Is there a gap in a dipole-conserving chain of thin-torus type?

Each site of an infinite chain has the states |0⟩, |1⟩, and H = Σhᵢ, where hᵢ acts on 5 consecutive sites as P₁ + (1/4)P₂, with orthogonal projectors on
P₁: 3|01010⟩ − |10001⟩
P₂: the span of |00011⟩, |00110⟩, |00111⟩, |01001⟩, |01011⟩, |01100⟩, |01101⟩, |01110⟩, |01111⟩, |10010⟩, |10011⟩, |10110⟩, |10111⟩, |11000⟩, |11001⟩, |11010⟩, |11011⟩, |11100⟩, |11101⟩, |11110⟩, |11111⟩
Bound Δ, the infimum of the positive spectrum over all finite defects and domain walls between zero-energy states.

All bounds are rounded outwards (lower ones down, upper ones up). The percentage width comes from the printed bounds, as does the percentage after “at least”, which is rounded down.

The moves conserve the count N(1). Up to period 3, the repeating pattern on which no term acts is 0.

Upper bounds. H maps a finite defect in such patterns only to other shapes and positions of it, and any positive level among these is at least Δ. A search of thousands of defects for low levels gave these examples:
- …000 101 000… and …000 10001 000… form a closed class, which stays in place. On it 10H = [[9,−3], [−3,1]]. Here there is 1 zero mode, and the next level is 1.
- …000 100101 000…, …000 1010001 000… and …000 10001001 000… form a closed class, which stays in place. On it 10H = [[14,−3,0], [−3,10,−3], [0,−3,6]]. Here the lowest level is (10 − √34)/10 ≤ 0.4170.
- …000 1010000101 000…, …000 10001000101 000…, …000 10100010001 000…, …000 10000101001 000…, …000 10010100001 000… and …000 100010010001 000… form a closed class, which stays in place. On it 10H = [[18,−3,−3,0,0,0], [−3,11,0,−3,0,−3], [−3,0,11,0,−3,−3], [0,−3,0,14,0,0], [0,0,−3,0,14,0], [0,−3,−3,0,0,7]]. Here the lowest level is at most 0.3597, a root of 1000x⁴ − 5000x³ + 8600x² − 5821x + 1197.

On 6 sites, h₁+h₂ splits the strings on which it acts into connected classes:
000011 (and 9 more with this spectrum): 1/4
000110 (and 35 more with this spectrum): 1/2
001010 010001 (and 1 more with this spectrum): [[9,−3], [−3,1]]/10, eigenvalues 0, 1
010101 100011 (and 1 more with this spectrum): [[18,−6], [−6,7]]/20, characteristic polynomial 40x² − 50x + 9, eigenvalues (25 − √265)/40, (25 + √265)/40

On 9 sites, h₁+h₂+h₃+h₄+h₅ has these lowest classes:
000000011 (and 17 more with this spectrum): 1/4
000010101 000100011 (and 1 more with this spectrum): [[18,−6], [−6,7]]/20, characteristic polynomial 40x² − 50x + 9, eigenvalues (25 − √265)/40, (25 + √265)/40
000101001 001000101 (and 1 more with this spectrum): [[23,−6], [−6,2]]/20, characteristic polynomial 40x² − 50x + 1, eigenvalues (25 − 3√65)/40, (25 + 3√65)/40
001001010 001010001 010001001 (and 1 more with this spectrum): [[28,−6,0], [−6,20,−6], [0,−6,7]]/20, characteristic polynomial (20x − 19)(20x² − 36x + 7), eigenvalues (9 − √46)/10, 19/20, (9 + √46)/10
001010010 010001010 010010001 (and 3 more with this spectrum): [[14,−3,0], [−3,10,−3], [0,−3,6]]/10, characteristic polynomial (x − 1)(50x² − 100x + 33), eigenvalues (10 − √34)/10, 1, (10 + √34)/10
001010011 010001011 (and 1 more with this spectrum): [[28,−6], [−6,7]]/20, characteristic polynomial 20x² − 35x + 8, eigenvalues (35 − 3√65)/40, (35 + 3√65)/40
100101001 101000101: [[14,−3], [−3,1]]/10, characteristic polynomial 20x² − 30x + 1, eigenvalues (15 − √205)/20, (15 + √205)/20

A short certificate, checked exactly, is M = 0.35{h₁,h₂} + 0.15{h₂,h₃} + 0.15{h₃,h₄} + 0.35{h₄,h₅} + {h₂,h₄} + 0.5{h₁,h₄} + 0.5{h₂,h₅} + {h₁,h₅} + ΣᵢΣ_P aᵢ(P) g(P) Pᵢ ≥ 0, where h = Σg(P) P:
projector | g | a₁, a₂, a₃, a₄, a₅ | g − Σa
P₁ | 1 | 0.3, 0.1, 0.01, 0.1, 0.29 | 0.2
P₂ | 1/4 | 0.07, −0.05, 0, −0.05, 0.08 | 0.2
The anticommutators have total weight 1 at each distance up to 4, as in H², and farther terms commute and have products ≥ 0. So the translates of M add up to at most H² − 0.2H, and Δ ≥ 0.2. On the tightest classes of connected states on which a term acts, M is
000010101 000100011: [[72,−45], [−45,38]]/800, eigenvalues 0.00862, 0.129
000100100 (and 3 more with this spectrum): 1/160
000101000 001000100: [[9,−3], [−3,1]]/1000, eigenvalues 0, 1/100
000101001 001000101: [[29,−3], [−3,1]]/1000, characteristic polynomial 50000x² − 1500x + 1, eigenvalues 0.000682, 0.0293
001001010 001010001 010001001: [[1969,−1038,180], [−1038,836,−330], [180,−330,220]]/4000, eigenvalues 0.00169, 0.0974, 0.657
001010010 010001010 010010001: [[3265,−1110,180], [−1110,1444,−858], [180,−858,611]]/4000, eigenvalues 0.000913, 0.359, 0.970
001010011 010001011: [[653,−144], [−144,44]]/800, eigenvalues 0.0146, 0.857
010010100 010100010 100010010: [[651,−222,36], [−222,296,−174], [36,−174,125]]/800, eigenvalues 0.00338, 0.366, 0.971
010100100 100010100 100100010: [[401,−210,36], [−210,168,−66], [36,−66,42]]/800, eigenvalues 0.000323, 0.0970, 0.666
100100000 (and 8 more with this spectrum): 7/400
100101000 101000100: [[53,−6], [−6,2]]/2000, eigenvalues 0.000652, 0.0268
100101001 101000101: [[343,−6], [−6,2]]/2000, characteristic polynomial 80000x² − 13800x + 13, eigenvalues 0.000947, 0.172
101010000 110001000: [[72,−45], [−45,36]]/800, eigenvalues (54 − 9√29)/800, (54 + 9√29)/800
110010100 110100010: [[651,−144], [−144,42]]/800, eigenvalues 0.0121, 0.854

Lower bounds. Let εₘ be the least nonzero level of m consecutive terms with open ends. Terms more than 4 apart commute, so their products are ≥ 0, and ‖h‖ ≤ 1. Squaring the block and adding its translates, as Knabe did, then gives Δ ≥ (mεₘ − 4²)/(m − 4), which no length below makes positive. More flexibly, a semidefinite program makes Σᵢⱼhᵢhⱼ/(m − |i − j|) − γΣhᵢ/m + Y⊗1 − 1⊗Y ≥ 0 on the block, where Y acts on the excited states of m − 1 terms, within each class of strings that they connect. Over all translates Y cancels and only distant products are missing, so H² ≥ γH and Δ ≥ γ.
m | largest matrix | εₘ ≥ | in the class of | unknowns in Y | γ | seconds
5 | 4 | 0.0203 | 000101001 | 267 | 0.249 | 2
6 | 6 | 0.0203 | 0000101001 | 575 | 0.250 | 4
7 | 6 | 0.0183 | 01010000101 | 1230 | 0.334 | 11

What mattered at m = 7. Each version of that inequality is limited by a worst block state (uncertified), whose products at distance 0, 1, … add up to about the best γ, in units of its energy. With Y = 0 it has 37, ≈0, 13, ≈0, 13, ≈0, 37% of its energy on successive terms (averaged over degenerate states), whereas Y forces equal shares.
version | % of its energy in the leading parts of h | products by distance | γ
Y = 0 | P₂: 73, P₁: 27 | 0.456, ≈0, −0.581, ≈0, −0.025, ≈0, ≈0 | none
no products beyond distance 4 | P₂: 77, P₁: 23 | 0.426, 0.191, −0.003, −0.180, −0.184 | 0.250
full | P₂: 79, P₁: 21 | 0.407, 0.198, −0.005, −0.120, −0.145, ≈0, ≈0 | 0.334

So 0.334 ≤ Δ ≤ 0.3597, a width of 7.1% of the upper bound. The level ε₇ ≤ 0.0184, with 40, ≈0, 10, ≈0, 10, ≈0, 40% of its energy on successive terms (averaged over its degenerate states), lies at least 94% below Δ: the ends put it inside the bulk gap.